Squares of differential operators for a position-dependent mass

(a) On the line, with p = −i d/dx, let H = (1/2)px²p + p² + x⁴ + 3x. Enclose E₀, the infimum of ⟨H⟩.
(b) As in (a), with H = px²p + p² + x⁴ + 3x.
(c) As in (a), with H = 3px²p + p² + x⁴ + 3x.

Bounds are rounded outwards (lower ones down, upper ones up). Gaps and percentages come from the rounded numbers as printed.

(a) H is real, so take ψ real. Products are reduced by parts: ∫fψψ′ = −½∫f′ψ².

The squares
  ‖x²ψ − (2/3)ψ′ − (2/3)ψ‖² = ⟨(4/9)p² + x⁴ − (4/3)x² + (4/3)x + 4/9⟩
  (1/2)‖xψ′‖² = ⟨(1/2)px²p⟩
  (5/9)‖ψ′ + (3/2)xψ + ψ‖² = ⟨(5/9)p² + (5/4)x² + (5/3)x − 5/18⟩
  (1/12)‖xψ‖² = ⟨(1/12)x²⟩
add up to ⟨H + 1/6⟩, so E₀ ≥ −1/6 > −0.167.

Mixing xψ′ into the squares does better:
  ‖x²ψ + (2/3)xψ′ − (1/6)ψ′ − (1/6)ψ‖² = ⟨(4/9)px²p − (2/9)pxp + (1/36)p² + x⁴ − (7/3)x² + (1/3)x + 5/36⟩
  (1/18)‖xψ′ + 2ψ′ + 3xψ + 2ψ‖² = ⟨(1/18)px²p + (2/9)pxp + (2/9)p² + (1/2)x² + (1/3)x − 2/9⟩
  (3/4)‖ψ′ + (14/9)xψ + ψ‖² = ⟨(3/4)p² + (49/27)x² + (7/3)x − 5/12⟩
  (1/54)‖xψ‖² = ⟨(1/54)x²⟩
These add up to ⟨H − 1/2⟩, so E₀ ≥ 1/2 = 0.5.

The state e^(−7(x + 1/2)²/8) has ⟨px²p⟩ = 31/32, ⟨p²⟩ = 7/8, ⟨x⁴⟩ = 577/784 and ⟨x⟩ = −1/2, so E₀ ≤ 31/64 + 7/8 + 577/784 − 3/2 = 1867/3136 < 0.596.

So 0.500 ≤ E₀ ≤ 0.596, a gap of 4.0% of the height above the least value of H's Weyl symbol (2.38). Numerically (uncertified) E₀ ≈ 0.5812. On the same scale the lower bounds −0.167 and 0.500 miss it by 31% and 3.4%, and the upper by 0.62%.

(b) The squares
  ‖x²ψ − (2/3)ψ′ − (2/3)ψ‖² = ⟨(4/9)p² + x⁴ − (4/3)x² + (4/3)x + 4/9⟩
  ‖xψ′‖² = ⟨px²p⟩
  (5/9)‖ψ′ + (3/2)xψ + ψ‖² = ⟨(5/9)p² + (5/4)x² + (5/3)x − 5/18⟩
  (1/12)‖xψ‖² = ⟨(1/12)x²⟩
add up to ⟨H + 1/6⟩, so E₀ ≥ −1/6 > −0.167.

Mixing xψ′ into the squares does better:
  ‖x²ψ + xψ′‖² = ⟨px²p + x⁴ − 3x²⟩
  ‖ψ′ + (5/3)xψ + (5/6)ψ‖² = ⟨p² + (25/9)x² + (25/9)x − 35/36⟩
  (2/9)‖xψ + (1/2)ψ‖² = ⟨(2/9)x² + (2/9)x + 1/18⟩
These add up to ⟨H − 11/12⟩, so E₀ ≥ 11/12 > 0.916.

The state e^(−3(x + 1/2)²/4) has ⟨px²p⟩ = 15/16, ⟨p²⟩ = 3/4, ⟨x⁴⟩ = 43/48 and ⟨x⟩ = −1/2, so E₀ ≤ 15/16 + 3/4 + 43/48 − 3/2 = 13/12 < 1.084.

So 0.916 ≤ E₀ ≤ 1.084, a gap of 6.5% of the height above the least value of H's Weyl symbol (2.59). Numerically (uncertified) E₀ ≈ 1.0502. On the same scale the lower bounds −0.167 and 0.916 miss it by 47% and 5.2%, and the upper by 1.3%.

(c) The squares
  ‖x²ψ − (2/3)ψ′ − (2/3)ψ‖² = ⟨(4/9)p² + x⁴ − (4/3)x² + (4/3)x + 4/9⟩
  3‖xψ′‖² = ⟨3px²p⟩
  (5/9)‖ψ′ + (3/2)xψ + ψ‖² = ⟨(5/9)p² + (5/4)x² + (5/3)x − 5/18⟩
  (1/12)‖xψ‖² = ⟨(1/12)x²⟩
add up to ⟨H + 1/6⟩, so E₀ ≥ −1/6 > −0.17.

Mixing xψ′ into the squares does better:
  ‖x²ψ + (13/8)xψ′ + (1/8)ψ′ + (3/8)ψ‖² = ⟨(169/64)px²p + (13/32)pxp + (1/64)p² + x⁴ − (33/8)x² − (1/4)x − 15/32⟩
  (23/64)‖xψ′ − (13/23)ψ′ − (32/23)xψ + (1/23)ψ‖² = ⟨(23/64)px²p − (13/32)pxp + (169/1472)p² + (16/23)x² + (22/23)x − 219/736⟩
  (20/23)‖ψ′ + (79/40)xψ + (27/40)ψ‖² = ⟨(20/23)p² + (6241/1840)x² + (2133/920)x − 2431/1840⟩
  (3/80)‖xψ − (1/3)ψ‖² = ⟨(3/80)x² − (1/40)x + 1/240⟩
These add up to ⟨H − 25/12⟩, so E₀ ≥ 25/12 > 2.08.

The state e^(−2(x + 1/3)²/3) has ⟨px²p⟩ = 89/108, ⟨p²⟩ = 2/3, ⟨x⁴⟩ = 3547/5184 and ⟨x⟩ = −1/3, so E₀ ≤ 89/36 + 2/3 + 3547/5184 − 1 = 14635/5184 < 2.83.

So 2.08 ≤ E₀ ≤ 2.83, a gap of 24% of the height above the least value of H's Weyl symbol (3.09). Numerically (uncertified) E₀ ≈ 2.548. On the same scale the lower bounds −0.17 and 2.08 miss it by 88% and 15%, and the upper by 9.1%.